Bazley's matrices for the lowest Pᵉ state of two particles of masses 4/3 and 1 around a charge 6

In the continuum, with a fixed nucleus, in units of 1/6 bohr and 36 hartree,
H = 3p₁²/8 + p₂²/2 − 1/r₁ − 1/r₂ + 1/(6r₁₂).
Bound E, the bottom of the spectrum with L = 1 and even parity.

Final and intermediate bounds are rounded outwards (lower ones down, upper ones up), with their coefficients rounded in the safe direction. Gaps come from the printed bounds.

1. No repulsion. The lowest Pᵉ levels Eₖ are −7/24 (2p2p), −2/9 (2p3p), −43/216 (3p2p) and −19/96 (2p4p), with the continuum at −1/6, so E ≥ −0.29167. The radial functions, before normalizing, are
2p of particle 1: r·e^(−2r/3); 3p of particle 1: (9r − 2r²)e^(−4r/9); 2p of particle 2: r·e^(−r/2); 3p of particle 2: (6r − r²)e^(−r/3).

2. The matrix B of r₁₂. With x < y the two radii, r₁₂'s Legendre series contains (x²/(3y) + y)P₀ and (x⁴/(7y³) − x²/(3y))P₂. Call the radial integrals Dₖ. For example, particle 1's 2p cloud, spherically averaged, lies at a mean distance r + 45/(8r) − (45/(8r) + 15/4 + r + r²/9)e^(−4r/3) from a point at radius r.
B₁₁ = D₀ − D₂/5 ≈ 6.37153, with D₀ ≈ 6.26476, D₂ ≈ −0.53385
B₁₂ = D₀ − D₂/5 ≈ −1.49839, with D₀ ≈ −1.49818, D₂ ≈ 0.00105
B₂₂ = D₀ − D₂/5 ≈ 13.1656, with D₀ ≈ 13.08496, D₂ ≈ −0.40339
B₁₃ = D₀ − D₂/5 ≈ −0.913675, with D₀ ≈ −0.891665, D₂ ≈ 0.110049
B₂₃ = D₀ − D₂/5 ≈ −0.133721, with D₀ ≈ −0.147098, D₂ ≈ −0.066886
B₃₃ = D₀ − D₂/5 ≈ 10.7921, with D₀ ≈ 10.6523, D₂ ≈ −0.6989

3. Projecting the repulsion. On any span of these states, 1/(6r₁₂) ≥ B⁻¹/6 by Cauchy–Schwarz, while states outside it keep at least the next bare level. With 2p2p alone, B₁₁ ≤ 6.3716 gives E ≥ min(−7/24 + 1/(6·6.3716), −2/9) ≥ −0.26551.
For more states, let M = 6B + diag(1/(Eₖ − e)). By Sylvester's law of inertia, the projected operator has as many levels below e as there are Eₖ < e, less the number of M's negative pivots. Each M below comes from the rounded B, and its pivots have the same signs with the exact B.
With 2p3p added, at e = −0.26497, above one bare level, M ≈ [0.77132, −8.99034; −8.99034, 102.3866] has pivots 0.77, −2.40. So E ≥ −0.26497.
With 3p2p added, at e = −0.26469, above one bare level, M ≈ [1.16011, −8.99034, −5.482050; −8.99034, 102.5409, −0.802326; −5.482050, −0.802326, 79.9928] has pivots 1.16, 32.9, −2.91. So E ≥ −0.26469.
Likewise, at e = −0.20905, above two bare levels, M ≈ [26.12508, −8.99034, −5.482050; −8.99034, 3.0763, −0.802326; −5.482050, −0.802326, 164.9939] has pivots 26.1, −0.018, 577, so the second Pᵉ level is at least −0.20905.

4. A trial state. Couple the orbitals r·e^(−7r) (p) and r·e^(−5r) (p), which have ⟨p²⟩ = 49 and 25, and ⟨1/r⟩ = 7/2 and 5/2.
The first has the potential 1/r − (1/r + 21/2 + 49r + 343r²/3)e^(−14r), which over the second's radial density (12500r⁴/3)e^(−10r) gives F⁰ ≈ 5/2 − 0.075352 − 0.131866 − 0.128203 − 0.074785 = 2.089794. Slater's other integral is F² ≈ 0.954259, and 1/r₁₂ gives F⁰ − F²/5 ≈ 1.898942.
Multiplying the exponents by t gives ⟨H⟩ ≤ 30.875t² − 5.683509t, whose minimum at t ≈ 0.09204 proves E ≤ −0.26155.

Result: −0.26469 ≤ E ≤ −0.26155. Relative to the trial energy's rise above step 1, 0.03012, the gaps are 13.1% (one state), 11.4% (two states) and 10.4% (three states). Removing the outer particle within this sector takes between 3.41 and 3.53 hartrees.

Second case. With a fixed nucleus, in units of 1/10 bohr and 100 hartree,
H = 3p₁²/8 + p₂²/2 − 1/r₁ − 1/r₂ + 1/(10r₁₂).

1. No repulsion. As in the last case.

2. The matrix B of r₁₂. As in the last case.

3. Projecting the repulsion. On any span of these states, 1/(10r₁₂) ≥ B⁻¹/10 by Cauchy–Schwarz, while states outside it keep at least the next bare level. With 2p2p alone, B₁₁ ≤ 6.3716 gives E ≥ min(−7/24 + 1/(10·6.3716), −2/9) ≥ −0.27598.
For more states, let M = 10B + diag(1/(Eₖ − e)).
With 2p3p added, at e = −0.27560, above one bare level, M ≈ [1.47464, −14.98390; −14.98390, 150.3904] has pivots 1.47, −1.86. So E ≥ −0.27560.
With 3p2p added, at e = −0.27542, above one bare level, M ≈ [2.16421, −14.98390, −9.136750; −14.98390, 150.4538, −1.337210; −9.136750, −1.337210, 121.0193] has pivots 2.16, 46.7, −6.88. So E ≥ −0.27542.
Likewise, at e = −0.21436, above two bare levels, M ≈ [50.77981, −14.98390, −9.136750; −14.98390, 4.4655, −1.337210; −9.136750, −1.337210, 173.3407] has pivots 50.8, 0.044, −197, so the second Pᵉ level is at least −0.21436.

4. A trial state. Couple the orbitals r·e^(−4r) (p) and r·e^(−3r) (p), which have ⟨p²⟩ = 16 and 9, and ⟨1/r⟩ = 2 and 3/2.
The first has the potential 1/r − (1/r + 6 + 16r + 64r²/3)e^(−8r), which over the second's radial density 324r⁴e^(−6r) gives F⁰ ≈ 3/2 − 0.05060392 − 0.08674957 − 0.08261864 − 0.04721065 ≈ 1.2328172. Slater's other integral is F² ≈ 0.5717734, and 1/r₁₂ gives F⁰ − F²/5 ≈ 1.118463.
Multiplying the exponents by t gives ⟨H⟩ ≤ 10.5t² − 3.388153t, whose minimum at t ≈ 0.1613 proves E ≤ −0.27332.

Result: −0.27542 ≤ E ≤ −0.27332. Relative to the trial energy's rise above step 1, 0.01835, the gaps are 14.5% (one state), 12.4% (two states) and 11.4% (three states). Removing the outer particle within this sector takes between 10.66 and 10.88 hartrees.

Third case. With a fixed nucleus, in units of 1/20 bohr and 400 hartree,
H = 3p₁²/8 + p₂²/2 − 1/r₁ − 1/r₂ + 1/(20r₁₂).

1. No repulsion. The lowest Pᵉ levels Eₖ are −7/24 (2p2p), −2/9 (2p3p), −43/216 (3p2p) and −19/96 (2p4p), with the continuum at −1/6, so E ≥ −0.291667. The radial functions, before normalizing, are
2p of particle 1: r·e^(−2r/3); 3p of particle 1: (9r − 2r²)e^(−4r/9); 2p of particle 2: r·e^(−r/2); 3p of particle 2: (6r − r²)e^(−r/3).

2. The matrix B of r₁₂. As in the last case.

3. Projecting the repulsion. On any span of these states, 1/(20r₁₂) ≥ B⁻¹/20 by Cauchy–Schwarz, while states outside it keep at least the next bare level. With 2p2p alone, B₁₁ ≤ 6.3716 gives E ≥ min(−7/24 + 1/(20·6.3716), −2/9) ≥ −0.283820.
For more states, let M = 20B + diag(1/(Eₖ − e)).
With 2p3p added, at e = −0.283617, above one bare level, M ≈ [3.20185, −29.96780; −29.96780, 279.6000] has pivots 3.20, −0.88. So E ≥ −0.283617.
With 3p2p added, at e = −0.283518, above one bare level, M ≈ [4.71114, −29.96780, −18.273500; −29.96780, 279.6263, −2.674420; −18.273500, −2.674420, 227.6842] has pivots 4.71, 89.0, −2.08. So E ≥ −0.283518.
Likewise, at e = −0.218305, above two bare levels, M ≈ [113.79950, −29.96780, −18.273500; −29.96780, 8.0291, −2.674420; −18.273500, −2.674420, 267.8416] has pivots 114, 0.14, −143, so the second Pᵉ level is at least −0.218305.

4. A trial state. Couple the orbitals r·e^(−4r) (p) and r·e^(−3r) (p), which have ⟨p²⟩ = 16 and 9, and ⟨1/r⟩ = 2 and 3/2.
The first has the potential 1/r − (1/r + 6 + 16r + 64r²/3)e^(−8r), which over the second's radial density 324r⁴e^(−6r) gives F⁰ ≈ 3/2 − 0.05060392 − 0.08674957 − 0.08261864 − 0.04721065 ≈ 1.2328172. Slater's other integral is F² ≈ 0.5717734, and 1/r₁₂ gives F⁰ − F²/5 ≈ 1.118463.
Multiplying the exponents by t gives ⟨H⟩ ≤ 10.5t² − 3.444076t, whose minimum at t ≈ 0.1640 proves E ≤ −0.282420.

Result: −0.283518 ≤ E ≤ −0.282420. Relative to the trial energy's rise above step 1, 0.009247, the gaps are 15.1% (one state), 12.9% (two states) and 11.9% (three states). Removing the outer particle within this sector takes between 46.30 and 46.75 hartrees.